Inner projections for two electrons on a 4-sphere

Two electrons on the surface of a 4-sphere in ℝ⁵ have H = −½(∇₁² + ∇₂²) + V, with V = 1/r along the chord r, for unit radius. For a radius of 1 bohr the energy is E hartree. E is the third level of symmetry ³P°, whose states are functions of r times z₁ − z₂.

Bounds are rounded outwards (lower ones down, upper ones up). Gaps come from the printed numbers.

Write the state as f(r) times the free state with orbital momenta 0 and 1. On f, H = 2 + K + V, and means ⟨…⟩ have the weight r⁵(4 − r²) on [0, 2]. Here Krᵏ = ¼k(k + 8) rᵏ − k(k + 4) rᵏ⁻², so Kr = −5/r + (9/4)r, Kr² = −12 + 5r², Kr³ = −21r + (33/4)r³ and Kr⁴ = −32r² + 12r⁴. Its levels are 0, 5, 12, 21, 32, … ⟨Krᵏ⟩ = 0 and ⟨r⟩ = 32/21 give ⟨r⁻¹⟩ = 24/35, ⟨r²⟩ = 12/5, ⟨r³⟩ = 128/33, ⟨r⁴⟩ = 32/5, ⟨r⁵⟩ = 1536/143, ⟨r⁶⟩ = 128/7, ⟨r⁷⟩ = 2048/65, ⟨r⁸⟩ = 384/7 and ⟨r⁹⟩ = 8192/85.

Schwarz's inequality gives V ≥ |g⟩⟨g|/⟨g²/V⟩ for any g. Choosing g = (K − ε)f makes this weaker repulsion solvable: it lifts as many of K's levels above ε as the quadratic form G = ⟨fg⟩ + ⟨g²/V⟩ has negative directions. Try f = 1 − r² + (7/32)r⁴, with Kf = 12 − 12r² + (21/8)r⁴ and 1/V = r:
⟨f²⟩ = ⟨1 − 2r² + (23/16)r⁴ − (7/16)r⁶ + (49/1024)r⁸⟩ = 1 − 24/5 + 46/5 − 8 + 21/8 = 1/40
⟨rf²⟩ = ⟨r − 2r³ + (23/16)r⁵ − (7/16)r⁷ + (49/1024)r⁹⟩ = 32/21 − 256/33 + 2208/143 − 896/65 + 392/85 = 2888/85085.
So G = (2888/85085)(ε − 12)² − (1/40)(ε − 12), negative from 12.000 to 12.737. Hence E − 2 ≥ 12.736.

At ε = 12.885, one of three levels must be lifted:
f = 1 + 0.1141r − 0.872r² − 0.3152r³ + 0.3348r⁴
g = −0.5705/r − 2.421 + 5.4057465r − 3.83788r² + 1.460952r³ − 0.296298r⁴
⟨fg⟩ ≈ −0.0281923
⟨g²/V⟩ ≈ 0.0281805.
G ≈ −0.0000118 < 0, so E − 2 ≥ 12.885. Bazley's projection on 3, 4, 8, 16 and 32 of K's eigenfunctions gives 12.793, 12.860, 12.8846, 12.885796 and 12.8858502.

Building f from the first n of 1, r, r², …, with Rayleigh–Ritz in the same, encloses E − 2. Gaps are relative to V's shift of this level, about 0.886.
n | lower | upper | gap | time
6 | 12.88585180 | 12.88585237 | 6.4×10⁻⁵% | 20 ms
8 | 12.88585235514 | 12.88585235521 | 7.9×10⁻⁹% | 30 ms
So 14.88585235514 ≤ E ≤ 14.88585235521.